Sturmian bounds for Be₂He₂H₂¹³⁺ as a piece of the body-centred cubic lattice

Nuclei 1–6, of charges 4, 4, 1, 2, 1, 2, are fixed at (0,2,1), (1,1,0), (1,1,2), (2,0,3), (2,2,1) and (3,3,2), in units of 0.8/√3. An electron in ℝ³, at distances r₁, …, r₆ from them, has H = −½Δ − 4/r₁ − 4/r₂ − 1/r₃ − 2/r₄ − 1/r₅ − 2/r₆ in atomic units. We enclose its ground energy E.

Bounds are rounded outwards (lower ones down, upper ones up), and the ratios Mv/v up for E's lower bound and down for its upper one. Gaps and percentages of −E come from the printed bounds.

The point group C₂ makes the sites within {1,2}, {3,5} and {4,6} equivalent. The table gives the distances Rᵢⱼ, the potential of the other charges Zⱼ, and ⟨H⟩ (rounded up) in each nucleus's own 1s orbital. Distances, overlaps and matrices are shown rounded, but used unrounded.
site | to 1 | to 2 | to 3 | to 4 | to 5 | to 6 | Σ Zⱼ/Rᵢⱼ | 1s energy
1 | 0 | 0.8 | 0.8 | 1.6 | 0.924 | 1.53 | 9.89 | −17.8
3 | 0.8 | 0.924 | 0 | 0.8 | 0.8 | 1.31 | 14.6 | −10.3
4 | 1.6 | 1.53 | 0.8 | 0 | 1.31 | 1.53 | 8.43 | −10.2
Site 1 gives E ≤ −17.8, and merging all 14 units of charge gives E ≥ −98.

In the inner product of −½Δ + k²/2, k/rᵢ = Σₙ Pᵢₙ/n, where Pᵢₙ projects on the n² Sturmians of shell n about site i (hydrogen orbitals, all with exponent k). So H ≥ −k²/2 exactly when K = Σ ZᵢPᵢₙ/n is at most k (Birman–Schwinger). Past shell N, replacing 1/n by 1/(N+1) raises K and gives a lower bound on E, while replacing it by 0 gives an upper bound. As Σₙ Pᵢₙ = 1, either leaves a finite matrix.

For N = 1, K ≤ 7 + ½Σ ZᵢPᵢ₁, and that sum's nonzero eigenvalues are those of Mᵢⱼ = S(Rᵢⱼ)Zⱼ, with the overlap S(R) = (1+kR)e^(−kR). For a positive v, the top one lies between the least and greatest (Mv)ᵢ/vᵢ (Collatz–Wielandt). At k = 9.1, S(0.8) = 0.0057, S(0.924) = 0.0021 and the rest are under 0.0005. With v = 1 the greatest ratio is 4.031. So K ≤ 7 + 4.031/2 ≤ 9.1, and E ≥ −41.405.
For the upper bound, K ≥ Σ ZᵢPᵢ₁. At k = 4.5, S(0.8) = 0.126, S(0.924) = 0.081, S(1.31) = 0.019, S(1.53) = 0.0080 and S(1.6) = 0.0061. With v = 1 on {1,2} alone the least ratio is 4.502. So K reaches 4.502 ≥ 4.5, and E ≤ −10.125.

More shells, with k tuned, give these bounds in interval arithmetic. Only functions invariant under C₂ are needed, as the ground state is positive.
N | functions | tail 14/(N+1) | lower | upper | gap/(−E) | time
1 | 3 | 7 | −40.7 | −10.3 | 159% | 20 ms
2 | 15 | 14/3 | −27.4 | −12.9 | 76% | 10 ms
3 | 42 | 7/2 | −22.7 | −15.4 | 38% | 20 ms
4 | 90 | 14/5 | −20.9 | −16.7 | 22% | 30 ms
6 | 273 | 2 | −19.8 | −18.4 | 7.3% | 90 ms
8 | 612 | 14/9 | −19.48 | −18.96 | 2.7% | 0.5 s
12 | 1950 | 14/13 | −19.35 | −19.17 | 0.94% | 7.2 s
From N = 8 to 12 the gap falls like N^−2.6. The upper bound passes site 1's −17.8 by N = 6. An uncertified Ritz calculation in 348 Gaussians gives −19.28.

A cut only misprices the weight beyond it. Here, uncertified, are the N = 12 trial state's weights ⟨Pᵢₙ⟩ in percent, the Gaussians' ⟨1/rᵢ⟩ = −∂E/∂Zᵢ, and the same derivative of the N = 2 lower bound.
site | n=1 | 2 | 3 | 4 | 5 | 6 | 7 | 8 | n>8 | ⟨1/rᵢ⟩ | at N=2
1 | 40.8 | 22.2 | 18.2 | 10.4 | 2.9 | 1.8 | 0.9 | 0.6 | 2.2 | 2.64 | 4.75
3 | 2.6 | 14.4 | 34.4 | 28.8 | 6.7 | 4.0 | 2.2 | 1.7 | 5.2 | 1.31 | 2.37
4 | <0.1 | 0.2 | 1.6 | 7.7 | 20.7 | 28.7 | 17.2 | 5.7 | 18.2 | 0.672 | 2.35
So ⟨−½Δ⟩ ≈ −19.28 + 8×2.64 + 2×1.31 + 4×0.672 ≈ 7.1. Cutting only some sites from 8 shells to 2 drops the lower bound from −19.48 to −22.99 for {4,6} (18% of −E), −20.89 for {1,2} (7.4%) and −20.18 for {3,5} (3.7%).

Taking one nucleus away, with the others fixed, releases its repulsion less the rise in E:
removed | N | new E | repulsion lost | net energy released
1 | 8 | [−13.25, −12.71] | [39.55, 39.56] | [32.91, 33.64]
3 | 8 | [−18.21, −17.68] | [14.61, 14.62] | [12.94, 13.66]
4 | 8 | [−18.08, −17.72] | [16.86, 16.87] | [15.23, 15.78]
Losing nucleus 1 provably releases most among these.